Order of two Bloch levels at X in a face-centred cubic lattice with space group F4̄3c

A particle in the infinite continuum has H = −∇² + V, with

V = 3 C₁ + 2 C₂
C₁ = sin 4x sin 2y sin 2z + cyclic
C₂ = cos 5x cos 3y cos z − cos 5x cos y cos 3z + cyclic

Lengths are in units of a/2π and energies of (2πħ/a)²/2m, for a cube of side a. Reciprocal vectors G = (h, j, l) have integer entries that are all even or all odd, and |G|² = h² + j² + l².

At Bloch vector k = (1, 0, 0), sector A is even under (x, y, z) → (x, z, y + π), and odd under (−x, −z, y + π). Sector B is even under (x, z, y + π), and odd under (−x + π, z, −y). Bound their lowest levels, E_A and E_B, and Δ = E_B − E_A. “+ cyclic” adds the two images, under x → y → z → x, of all the terms before it in its sum.

Bounds and percentage ranges are rounded outwards (lower limits down, upper ones up), and each term in a sum's upper bound is rounded up. Percentages, and bounds on Δ for this V, come from the printed numbers.

Term by term V ≥ −(3×3 + 2×6) = −21, and subdividing the cell proves V ≥ v = −6.21.

Sector A has symmetrized waves of kinetic energy 1, 5, 9, …, of which ten are needed.

function | kinetic energy t | mean square
f₁ = sin x | 1 | 1/2
f₂ = cos 3x sin 2y sin 2z | 17 | 1/8
f₃ = cos x sin 4y sin 2z + cos x sin 2y sin 4z | 21 | 1/4
f₄ = sin 4x cos 3y cos z − sin 4x cos y cos 3z | 26 | 1/4
f₅ = cos 3x sin 4y sin 2z + cos 3x sin 2y sin 4z | 29 | 1/4
f₆ = sin 2x cos 5y cos z − sin 2x cos y cos 5z | 30 | 1/4
f₇ = cos 5x sin 2y sin 2z | 33 | 1/8
f₈ = sin 2x cos 5y cos 3z − sin 2x cos 3y cos 5z | 38 | 1/4
f₉ = sin 4x cos 5y cos z − sin 4x cos y cos 5z | 42 | 1/4
f₁₀ = sin 6x cos 3y cos z − sin 6x cos y cos 3z | 46 | 1/4

C₁f₁ = (1/2) f₂ + (1/2) f₃ − (1/2) f₅ − (1/2) f₇
C₂f₁ = −(1/2) f₄ + (1/2) f₆ + (1/2) f₈ − (1/2) f₉ + (1/2) f₁₀
Vf₁ = 1.5 f₂ + 1.5 f₃ − f₄ − 1.5 f₅ + f₆ − 1.5 f₇ + f₈ − f₉ + f₁₀

So f₁ has energy θ = 1, and squared couplings (after normalization) w₂ = 1.5²/4 = 0.5625, w₃ = 1.5²/2 = 1.125, w₄ = 1²/2 = 0.5, w₅ = 1.5²/2 = 1.125, w₆ = 1²/2 = 0.5, w₇ = 1.5²/4 = 0.5625, w₈ = 1²/2 = 0.5, w₉ = 1²/2 = 0.5 and w₁₀ = 1²/2 = 0.5. Orthogonal to f₁, H ≥ t + v ≥ 5 − 6.21 = −1.21. By the Schur complement, any E below −1.21 with Σ w/(t + v − E) ≤ θ − E is a lower bound. At E = −1.22 the sum is 0.5625/12.01 + 1.125/16.01 + 0.5/21.01 + 1.125/24.01 + 0.5/25.01 + 0.5625/28.01 + 0.5/33.01 + 0.5/37.01 + 0.5/41.01 ≤ 0.047 + 0.071 + 0.024 + 0.047 + 0.020 + 0.021 + 0.016 + 0.014 + 0.013 = 0.273, and θ − E = 2.22, so E_A ≥ −1.22. Temple's inequality gives nothing from f₁, since −1.21, the bound on the sector's second level, doesn't exceed θ. V averages 0 in f₃, so f₁ + u f₃ has energy (1 + 1.5 u + 10.5 u²)/(1 + 0.5 u²), and u = −0.075 gives E_A ≤ 0.95.

Sector B starts at t = 1, 5, 9, …, of which eleven are needed.

function | t | mean square
g₁ = cos x | 1 | 1/2
g₂ = sin 3x sin 2y sin 2z | 17 | 1/8
g₃ = sin x sin 4y sin 2z + sin x sin 2y sin 4z | 21 | 1/4
g₄ = cos 4x cos 3y cos z − cos 4x cos y cos 3z | 26 | 1/4
g₅ = sin 3x sin 4y sin 2z + sin 3x sin 2y sin 4z | 29 | 1/4
g₆ = cos 2x cos 5y cos z − cos 2x cos y cos 5z | 30 | 1/4
g₇ = sin 5x sin 2y sin 2z | 33 | 1/8
g₈ = cos 5y cos 3z − cos 3y cos 5z | 34 | 1/2
g₉ = cos 2x cos 5y cos 3z − cos 2x cos 3y cos 5z | 38 | 1/4
g₁₀ = cos 4x cos 5y cos z − cos 4x cos y cos 5z | 42 | 1/4
g₁₁ = cos 6x cos 3y cos z − cos 6x cos y cos 3z | 46 | 1/4

C₁g₁ = (1/2) g₂ + (1/2) g₃ + (1/2) g₅ + (1/2) g₇
C₂g₁ = (1/2) g₄ − (1/2) g₆ + (1/2) g₈ + (1/2) g₉ − (1/2) g₁₀ + (1/2) g₁₁
Vg₁ = 1.5 g₂ + 1.5 g₃ + g₄ + 1.5 g₅ − g₆ + 1.5 g₇ + g₈ + g₉ − g₁₀ + g₁₁

Here θ = 1, and w₂ = 1.5²/4 = 0.5625, w₃ = 1.5²/2 = 1.125, w₄ = 1²/2 = 0.5, w₅ = 1.5²/2 = 1.125, w₆ = 1²/2 = 0.5, w₇ = 1.5²/4 = 0.5625, w₈ = 1² = 1, w₉ = 1²/2 = 0.5, w₁₀ = 1²/2 = 0.5 and w₁₁ = 1²/2 = 0.5. E must stay below 5 − 6.21 = −1.21. At E = −1.22 the sum is 0.5625/12.01 + 1.125/16.01 + 0.5/21.01 + 1.125/24.01 + 0.5/25.01 + 0.5625/28.01 + 1/29.01 + 0.5/33.01 + 0.5/37.01 + 0.5/41.01 ≤ 0.047 + 0.071 + 0.024 + 0.047 + 0.020 + 0.021 + 0.035 + 0.016 + 0.014 + 0.013 = 0.308, and θ − E = 2.22, so E_B ≥ −1.22. Temple fails, as −1.21 ≤ θ. V averages 0 in g₃, so g₁ + u g₃ has energy (1 + 1.5 u + 10.5 u²)/(1 + 0.5 u²), and u = −0.075 gives E_B ≤ 0.95.

So far −2.17 ≤ Δ ≤ 2.17, which leaves the order open. Now let P project on a sector's n functions of least kinetic energy, listed above or not. Ritz's upper bound ignores the rest. Schur's lower bound keeps the couplings to them, but lowers V to −6.21 among them. Aronszajn's lowers W = V + 6.21 ≥ 0 to WP(PWP)⁻¹PW, and also bounds the second level, which Temple's inequality needs.

sector | n | Ritz (upper) | Schur | Aronszajn | Temple | (upper − best lower)/splitting | time
A | 1 | 1.00 | −1.22 | −1.22 | no bound | 7336% | 4 ms
A | 5 | 1.00 | 0.69 | 0.71 | −1.12 | 958% | 5 ms
A | 12 | 0.97 | 0.71 | 0.73 | −0.49 | 793% | 6 ms
A | 28 | 0.814 | 0.769 | 0.770 | 0.414 | 145% | 11 ms
A | 63 | 0.77648 | 0.77601 | 0.77602 | 0.76748 | 1.5% | 26 ms
A | 139 | 0.776106 | 0.776048 | 0.776049 | 0.774493 | 0.19% | 0.1 s
A | 209 | 0.7760561 | 0.7760517 | 0.7760517 | 0.7759011 | 0.015% | 0.2 s
B | 1 | 1.00 | −1.22 | −1.22 | no bound | 7336% | 4 ms
B | 5 | 1.00 | 0.66 | 0.68 | −1.48 | 1057% | 5 ms
B | 12 | 0.97 | 0.68 | 0.69 | −0.75 | 925% | 7 ms
B | 28 | 0.813 | 0.732 | 0.734 | 0.161 | 261% | 15 ms
B | 63 | 0.74645 | 0.74573 | 0.74574 | 0.73301 | 2.3% | 29 ms
B | 139 | 0.745858 | 0.745785 | 0.745785 | 0.743820 | 0.24% | 0.1 s
B | 209 | 0.7457949 | 0.7457888 | 0.7457888 | 0.7455868 | 0.020% | 0.2 s

Hence −0.0302673 ≤ Δ ≤ −0.0302568, and B is lower. The table's percentages take the splitting as 0.03026205. Among all the levels at this k (uncertified), E_A is band 2 and E_B is band 1.

First-order perturbation theory gives Δ = 0, missing the splitting. Second order gives 1 − 0.5625/16 − 1.125/20 − 0.5/25 − 1.125/28 − 0.5/29 − 0.5625/32 − 0.5/37 − 0.5/41 − 0.5/45 ≈ 0.77678 for A, which is provably too high, by about 2.4% of |Δ|. For B it gives 1 − 0.5625/16 − 1.125/20 − 0.5/25 − 1.125/28 − 0.5/29 − 0.5625/32 − 1/33 − 0.5/37 − 0.5/41 − 0.5/45 ≈ 0.74647, which is provably too high, by 2.2% to 2.3% of |Δ|.

By Hellmann–Feynman, ⟨C⟩ is a level's slope in that term's amplitude. Every term has mean 0 in f₁ and g₁. The means in the converged states are uncertified, and the last column is proved.

term | mean in state A | in state B | Δ without the term
C₁ | −0.10 | −0.10 | [−0.0298, −0.0297]
C₂ | −0.07 | −0.10 | [−0.000001, 0.000001]